Six impenetrable particles of unequal masses

Point particles of masses 1, 1, 1, 4, 4 and 6 keep that order in a hard box of length 1. H = −Σ(1/mᵢ)∂ᵢ², and ψ vanishes at every contact, so this is a billiard in a 6-simplex. Bound its ground energy E, in units of π².

Bounds are rounded outwards (lower ones down, upper ones up). Percentages come from the printed bounds.

Equal masses m are free fermions with E = 91/m, and adding mass lowers E, so 91/6 ≤ E ≤ 91.

Let s₀, …, s₆ be the gaps. Their product φ is positive, and its local energy Hφ/φ, whose minimum is a lower bound (Barta), is 2/(s₀s₁) + 2/(s₁s₂) + 2/(s₂s₃) + 1/(2s₃s₄) + 1/(2s₄s₅) + 1/(3s₅s₆). Apply AM–GM with the weights (8, 5, 7, 3, 4, 4)/31. The resulting monomial is least at s = (8, 13, 12, 10, 7, 8, 4)/62, so π²E ≥ 8×31³/(4⁴·5⁵·7¹⁴·8²⁴·10¹⁰·12¹⁵·13¹³·16⁴·24⁴)^(1/31), or E ≥ 29.25.

Dropping the kinetic energy of every (k + 1)-th particle turns it into a wall that may stand anywhere. A block between walls costs e/length², and by Hölder the blocks together cost at least (Σ∛e)³. Unequal blocks are triangles and tetrahedra, certified by finite elements. Their e and all cube roots are rounded down.

k | frozen particles | blocks' masses and e | cost
1 | 1, 3, 5 | (1) 1; (4) 1/4; (6) 1/6 | (1 + 0.629 + 0.550)³ ≥ 10.34
1 | 2, 4, 6 | (1) 1; (1) 1; (4) 1/4 | (1 + 1 + 0.629)³ ≥ 18.17
2 | 1, 4 | (1, 1) 5; (4, 6) 1.031 | (1.709 + 1.010)³ ≥ 20.10
2 | 2, 5 | (1) 1; (1, 4) 2.812; (6) 1/6 | (1 + 1.411 + 0.550)³ ≥ 25.96
2 | 3, 6 | (1, 1) 5; (4, 4) 5/4 | (1.709 + 1.077)³ ≥ 21.62
3 | 1, 5 | (1, 1, 4) 9.474; (6) 1/6 | (2.115 + 0.550)³ ≥ 18.92
3 | 2, 6 | (1) 1; (1, 4, 4) 6.327 | (1 + 1.849)³ ≥ 23.12
3 | 3 | (1, 1) 5; (4, 4, 6) 3.062 | (1.709 + 1.452)³ ≥ 31.58
3 | 4 | (1, 1, 1) 14; (4, 6) 1.031 | (2.410 + 1.010)³ ≥ 40.00

Each particle moves in k of its k + 1 rows, so E ≥ 10.34 + 18.17 ≥ 28.51, E ≥ (20.10 + 25.96 + 21.62)/2 ≥ 33.84 and E ≥ (18.92 + 23.12 + 31.58 + 40.00)/3 ≥ 37.87. From above, try Πsᵃ, with a power a for each gap.

gap | adjacent Σ1/m | a | Σ(1/m)/(2a − 1) | mean s
s₀ | 1 | 3/2 | 1/2 | 4/28.5 = 0.140
s₁ | 1 + 1 = 2 | 2 | 2/3 | 5/28.5 = 0.175
s₂ | 1 + 1 = 2 | 2 | 2/3 | 5/28.5 = 0.175
s₃ | 1 + 1/4 = 5/4 | 7/4 | 1/2 | 4.5/28.5 = 0.158
s₄ | 1/4 + 1/4 = 1/2 | 5/4 | 1/3 | 3.5/28.5 = 0.123
s₅ | 1/4 + 1/6 = 5/12 | 5/4 | 5/18 | 3.5/28.5 = 0.123
s₆ | 1/6 | 1 | 1/6 | 3/28.5 = 0.105

With Σ(2a + 1) = 28.5 and the fourth column's sum, Dirichlet's integral gives π²E ≤ 27.5×26.5×(28/9)/4. A polynomial factor improves on it:

degree | terms | E ≤ | excess over 40.00 | time
0 | 1 | 57.43 | 44% | 5 ms
1 | 7 | 55.43 | 39% | 5 ms
2 | 28 | 52.43 | 31% | 7 ms
3 | 84 | 50.65 | 27% | 20 ms

So 40.00 ≤ E ≤ 50.65, where the lower bound is the cost of freezing particle 4, since each row is a bound by itself. The last trial state has the mean gaps (0.148, 0.188, 0.188, 0.161, 0.118, 0.111, 0.086).